A strict-correlation bound on the ground state of five electrons hopping on 8 sites of a square lattice

A finite lattice model has five spin-½ electrons, at most two per site. The sites are A (0,0), B (1,0), C (0,1), D (1,1), E (2,1), F (3,1), G (1,2), H (2,2):

  A B
  C D E F
    G H

The Coulomb pair energy 100/r is rounded to w = 100, 71, 50, 45, 35, 33, 32 at squared distances r² = 1, 2, 4, 5, 8, 9, 10. A pair on one site has w = 200. An attraction −w to each of D, E and G (−200 on the site itself) gives the rounded site energies v = A −161, B −221, C −221, D −400, E −371, F −195, G −371, H −271. With n_i counting the particles on site i, the Hamiltonian is Ĥ = T + Σ v_i n_i + W, where W is the total repulsion and T hops with amplitude −t = −30 along the bonds AB, AC, BD, CD, DE, DG, EF, EH, GH. E₀ is its lowest eigenvalue.

Bounds are rounded outwards (lower ones down, upper ones up). Gaps come from the printed numbers.

The pair energies are
    A   B   C   D   E   F   G   H
A 200 100 100  71  45  32  45  35
B     200  71 100  71  45  50  45
C         200 100  50  33  71  45
D             200 100  50 100  71
E                 200 100  71 100
F                     200  45  71
G                         200 100
H                             200

Upper bounds. Without hopping, the best configuration (list of occupied sites) is ADEFG, with repulsion 71 + 45 + 32 + 45 + 100 + 50 + 100 + 100 + 71 + 45 = 659 and site energy −1498, so E₀ ≤ −839. A trial vector from diagonalizing 1568 states of least |S_z| gives E₀ ≤ −1010.07, with ⟨n⟩ = A 0.33, B 0.33, C 0.39, D 0.97, E 1.17, F 0.39, G 1.04, H 0.37 (rounding makes them total 4.99). Gaps are relative to the 171.07 that hopping gains.

Lower bounds. For any potential u, Ĥ = (T + Σ (v_i + u_i) n_i) + (W − Σ u_i n_i). The first part describes free fermions, and is at least the sum of its lowest filled levels, which are rounded down here. The second is classical, and is at least its minimum over the 504 configurations.
1. Take u = 0. The filled levels sum to −2·440.22 − 2·373.74 − 360.00 = −1987.92. The classical minimum is 568, at ABFGH. So E₀ ≥ −1419.92 (gap 240%).
2. Take u = −v, which leaves bare hopping. The filled levels sum to −2·75.24 − 2·45.45 − 19.35 = −260.73. The classical minimum is 659 − 1498 = −839, at ADEFG. So E₀ ≥ −1099.73 (gap 52%).
3. Take the mean field of the trial occupations, Σ_{j≠i} w_ij ⟨n_j⟩ + 100⟨n_i⟩, rounded and shifted: u = (0, 61, 55, 160, 123, 17, 99, 100). The filled levels sum to −2·309.84 − 2·265.08 − 239.65 = −1389.49. The classical minimum is 674 − 438 = 236, at BCEGH. So E₀ ≥ −1153.49 (gap 84%).
4. Maximize over u, which is Kohn–Sham theory with the strictly correlated functional, and round: u = (0, 70, 61, 198, 177, 13, 158, 92). The filled levels sum to −2·267.76 − 2·218.72 − 215.86 = −1188.82. The classical minimum is 659 − 546 = 113, at ADEFG (tied with ADEGH, BDEGH and CDEFG). So E₀ ≥ −1075.82 (gap 38%).

Before u is rounded, mixtures of the free ground states and of the classical minima share one density, A 0.32, B 0.30, C 0.39, D 1.00, E 1.00, F 0.48, G 1.00, H 0.52 (uncertified; rounding makes them total 5.01). The determinant of the filled levels is itself a trial state, with energy at most −977.1. The gap of 65.75 has two sources: the trial vector lies 20.67 above step 4's sum of levels and 45.08 above its classical minimum. Eight of the vector's likeliest configurations are
configuration | repulsion W | Σu | W − Σu above its minimum | probability
ADEEG | 848 | 710 | 25 | 0.065
CDEFG | 720 | 607 | 0 | 0.064
CDEEG | 913 | 771 | 29 | 0.063
ADEFG | 659 | 546 | 0 | 0.058
ADEGH | 738 | 625 | 0 | 0.057
CDEGH | 808 | 686 | 9 | 0.052
BDEGH | 808 | 695 | 0 | 0.048
BDEFG | 732 | 616 | 3 | 0.047

Changing the hopping, with u optimized anew and each gap relative to that hopping's gain:
t | E₀ ≥, with u = 0 | E₀ ≥, best u | E₀ ≤ | gap
2 | −1345.5 | −852.31 | −841.90 | 359%
5 | −1348.0 | −875.34 | −851.86 | 183%
20 | −1382.7 | −995.28 | −939.44 | 56%
30 | −1420.0 | −1075.82 | −1010.07 | 38%
50 | −1516.8 | −1239.32 | −1162.81 | 24%
200 | −2655.9 | −2520.88 | −2424.31 | 6.1%